Bound states of a waveguide junction with three leads

· ← A → · ·
· · B · · ·
· C D · · ·
E F G H I ·
J · K · L →

A to L are unit squares. Each arrow continues its row or column to infinity. With hard walls, bound the eigenvalues λₙ of −∇² below the continuum.

Bounds are rounded outwards (lower ones down, upper ones up). Gaps and binding energies come from the printed numbers.

The leads are 1 wide, so the continuum's edge is π² = 9.869604. Hersch's method gives each shared border its own number p, and adds p∫ψ² over that border to the energy on one side and −p∫ψ² on the other, which changes nothing in total. Each piece then separates into intervals with these Robin coefficients at their ends (∞ at walls), and λ₁ is at least the lowest piece's level. The table gives each interval's two coefficients and its ground state, with rounded constants and coordinates measured within the piece, and adds up the exact levels, each rounded down.

piece | x ends: ground state | y ends: ground state | level ≥
A | (2.5, 2.5): cos(1.86x − 0.93) | (−0.9, ∞): sin(0.542(1−y)) | 3.46 + 0.29 = 3.75
B | (∞, ∞): sin(πx) | (−2.4, 0.9): cosh(2.42(1−y) + 0.39) | 9.86 − 5.85 = 4.01
C | (∞, −0.3): sin(1.35x) | (−0.3, ∞): sin(1.35(1−y)) | 1.82 + 1.82 = 3.64
D | (0.3, ∞): sin(1.74(1−x)) | (−0.4, 2.4): sin(0.783(1−y) + 0.32) | 3.03 + 0.61 = 3.64
E | (∞, −1.6): sinh(1.43x) | (2.5, ∞): sin(2.38(1−y)) | −2.04 + 5.66 = 3.62
F | (1.6, −0.3): sin(0.752x + 0.44) | (∞, 0.3): sin(1.74y) | 0.56 + 3.03 = 3.59
G | (0.3, 2.5): sin(1.31(1−x) + 0.48) | (2.5, 0.4): sin(1.36y + 0.50) | 1.72 + 1.84 = 3.56
H | (−2.5, 1.3): cosh(2.51(1−x) + 0.57) | (∞, ∞): sin(πy) | −6.31 + 9.86 = 3.55
I | (−1.3, ∞): sinh(0.978(1−x)) | (1.6, ∞): sin(2.20(1−y)) | −0.96 + 4.83 = 3.87
J | (∞, ∞): sin(πx) | (∞, −2.5): sinh(2.46y) | 9.86 − 6.08 = 3.78
K | (∞, ∞): sin(πx) | (∞, −2.5): sinh(2.46y) | 9.86 − 6.08 = 3.78
L | (∞, 2.5): sin(2.38x) | (∞, −1.6): sinh(1.43y) | 5.66 − 2.04 = 3.62

The leads at A and L, with p = −2.5, have π² − 2.5² ≥ 3.61. So λ₁ ≥ 3.55.

Cutting off a lead 1.5 widths down with a Robin wall of coefficient κ leaves a tail that costs at least its threshold minus κ². So λₙ is at least the smaller of that and the cut region's n-th level, which finite elements bound by Lehmann–Goerisch. The same functions, with tails that decay at the rate κ, give upper bounds. Binding is the edge minus the upper bound.

n | κ | lower | upper | binding/edge | gap/binding
1 | 2.419 | 4.01474 | 4.01477 | 59.3% | 0.00051%
2 | 1.404 | 7.89629 | 7.89643 | 20.0% | 0.0071%
3 | 1.307 | 8.16075 | 8.16089 | 17.3% | 0.0082%
4 | 1.092 | 8.67456 | 8.67475 | 12.1% | 0.016%
5 | 0.955 | 8.95709 | 8.95728 | 9.24% | 0.021%

Neumann cuts at the arrows' tails leave level 6 at or above 10.94, so exactly five levels lie below the edge. The maps give the trial probabilities in percent (uncertified), with the sign of ψ, or ± where both signs matter.

n = 1, with under 1% in the leads:
 ·  · <1  ·  ·
 ·  ·  1  ·  ·
 · 18 23  ·  ·
 1 23 32  1 <1
<1  ·  1  · <1

n = 2, with 20% in the leads:
  ·   · +54   ·   ·
  ·   · +17   ·   ·
  ·  +1  +3   ·   ·
 <1  <1  −3  −1  <1
 <1   ·  −1   ·  <1

n = 3, with 3% in the leads:
  ·   ·  +3   ·   ·
  ·   ·  <1   ·   ·
  ·  −9  ±2   ·   ·
 −7 −12 +27 +14 +10
 −1   ·  +5   ·  +7

n = 4, with 12% in the leads:
  ·   ·  <1   ·   ·
  ·   ·  <1   ·   ·
  ·  +2  −1   ·   ·
 +7  +7  −8  ±4 +25
 +2   ·  −1   · +31

n = 5, with 4% in the leads:
  ·   ·  −4   ·   ·
  ·   ·  +4   ·   ·
  ·  +7 +27   ·   ·
−18 −16  −9  −1  +1
 −4   ·  −3   ·  +2